A local energy with a node for a Coulomb-plus-linear potential in three dimensions

(a) A particle in three dimensions has H = −∇² + V with V = r/2 − 16/r (ħ²/2m = 1). E₀ < E₁ < … are its levels with angular momentum ℓ = 1. Bound the excited level E₁.
(b) As in (a), with ℓ = 2.

Bounds are rounded outwards (lower ones down, upper ones up). Gaps and percentages come from the rounded numbers as printed.

(a) Writing ψ = rYf(r), with Y a spherical harmonic, makes f a radial function in 5 dimensions, with ∇²f = f″ + 4f′/r and weight r⁴.

Let ξ = P exp(−∫W dr) have one node. States that vanish at ξ's node form a subspace of codimension one, on which Barta's argument works on each side, so E₁ ≥ inf U with U = Hξ/ξ = V + div W − W² + (2WP′ − ∇²P)/P and div W = W′ + 4W/r. W is chosen to cancel the pole, and primes mean d/dr.

Take P = r − 18/25 and W = 25/9. Then
  2WP′ − ∇²P = 50/9 − 4/r = (50/(9r))(r − 18/25)
  V + div W − W² = r/2 − 625/81 − 44/(9r)
  U = r/2 − 625/81 + 2/(3r)
  r(U + 3727/567) = r²/2 − 8r/7 + 2/3 = (1/2)(r − 8/7)² + 2/147 ≥ 0
so E₁ ≥ −3727/567 > −6.5732.

Upper bound. The eigenvalues of H on any two-dimensional subspace, its Ritz values, lie above E₀ and E₁ in turn. Take φ = e^(−11r/4) and the orthogonal χ = (r − 10/11)φ. Matrix elements are taken as (g, Hh) = ∫(g′h′ + Vgh). Averaging over the normalized φ², ⟨rⁿ⁺¹⟩/⟨rⁿ⟩ = 2(n + 5)/11, so ⟨1/r⟩ = 11/8, ⟨r⟩ = 10/11, ⟨r²⟩ = 120/121 and ⟨r³⟩ = 1680/1331. Then
  (φ, Hφ) = ⟨r/2 + 121/16 − 16/r⟩ = 5/11 + 121/16 − 22 = −2461/176
  (φ, Hχ) = ⟨r²/2 + 1251r/176 − 205/8 + 160/(11r)⟩ = 60/121 + 6255/968 − 205/8 + 20 = 645/484
  (χ, Hχ) = ⟨r³/2 + 1171r²/176 − 16861r/484 + 1819/44 − 1600/(121r)⟩ = 840/1331 + 17565/2662 − 84305/2662 + 1819/44 − 200/11 = −6821/5324
  ‖χ‖² = ⟨r² − 20r/11 + 100/121⟩ = 120/121 − 200/121 + 100/121 = 20/121
The Ritz values solve (E + 2461/176)(E + 6821/880) = 83205/7744, so E₀ ≤ −9563/880 − √((1371/440)² + 83205/7744) < −15.3895 and E₁ ≤ −9563/880 + √((1371/440)² + 83205/7744) < −6.3445.

So −6.5732 ≤ E₁ ≤ −6.3445, a gap of 2.4% of the spacing E₁ − E₀ (9.34). Numerically (uncertified) E₁ ≈ −6.34853. On the same scale the lower bound misses it by 2.4%, and the upper by 0.043%.

(b) Writing ψ = r²Yf(r), with Y a spherical harmonic, makes f a radial function in 7 dimensions, with ∇²f = f″ + 6f′/r and weight r⁶.

States that vanish at ξ's node form a subspace of codimension one, on which Barta's argument works on each side, so E₁ ≥ inf U with U = Hξ/ξ = V + div W − W² + (2WP′ − ∇²P)/P and div W = W′ + 6W/r.

Take P = r − 4/3 and W = 9/4. Then
  2WP′ − ∇²P = 9/2 − 6/r = (9/(2r))(r − 4/3)
  V + div W − W² = r/2 − 81/16 − 5/(2r)
  U = r/2 − 81/16 + 2/r
  r(U + 49/16) = r²/2 − 2r + 2 = (1/2)(r − 2)² ≥ 0
so E₁ ≥ −49/16 > −3.063.

Upper bound. Take φ = √r·e^(−5r/2) and the orthogonal χ = (r − 8/5)φ. Averaging over the normalized φ², ⟨rⁿ⁺¹⟩/⟨rⁿ⟩ = (n + 8)/5, so ⟨1/r²⟩ = 25/42, ⟨1/r⟩ = 5/7, ⟨r⟩ = 8/5, ⟨r²⟩ = 72/25 and ⟨r³⟩ = 144/25. Then
  (φ, Hφ) = ⟨r/2 + 25/4 − 37/(2r) + 1/(4r²)⟩ = 4/5 + 25/4 − 185/14 + 25/168 = −5053/840
  (φ, Hχ) = ⟨r²/2 + 109r/20 − 31 + 607/(20r) − 2/(5r²)⟩ = 36/25 + 218/25 − 31 + 607/28 − 5/21 = 1261/2100
  (χ, Hχ) = ⟨r³/2 + 93r²/20 − 2111r/50 + 1709/20 − 1244/(25r) + 16/(25r²)⟩ = 72/25 + 1674/125 − 8444/125 + 1709/20 − 1244/35 + 8/21 = −2083/2100
  ‖χ‖² = ⟨r² − 16r/5 + 64/25⟩ = 72/25 − 128/25 + 64/25 = 8/25
The Ritz values solve (E + 5053/840)(E + 2083/672) = 1590121/1411200, so E₀ ≤ −10209/2240 − √((9797/6720)² + 1590121/1411200) < −6.360 and E₁ ≤ −10209/2240 + √((9797/6720)² + 1590121/1411200) < −2.754.

So −3.063 ≤ E₁ ≤ −2.754, a gap of 8.4% of the spacing E₁ − E₀ (3.70). Numerically (uncertified) E₁ ≈ −2.7710. On the same scale the lower bound misses it by 7.9%, and the upper by 0.46%.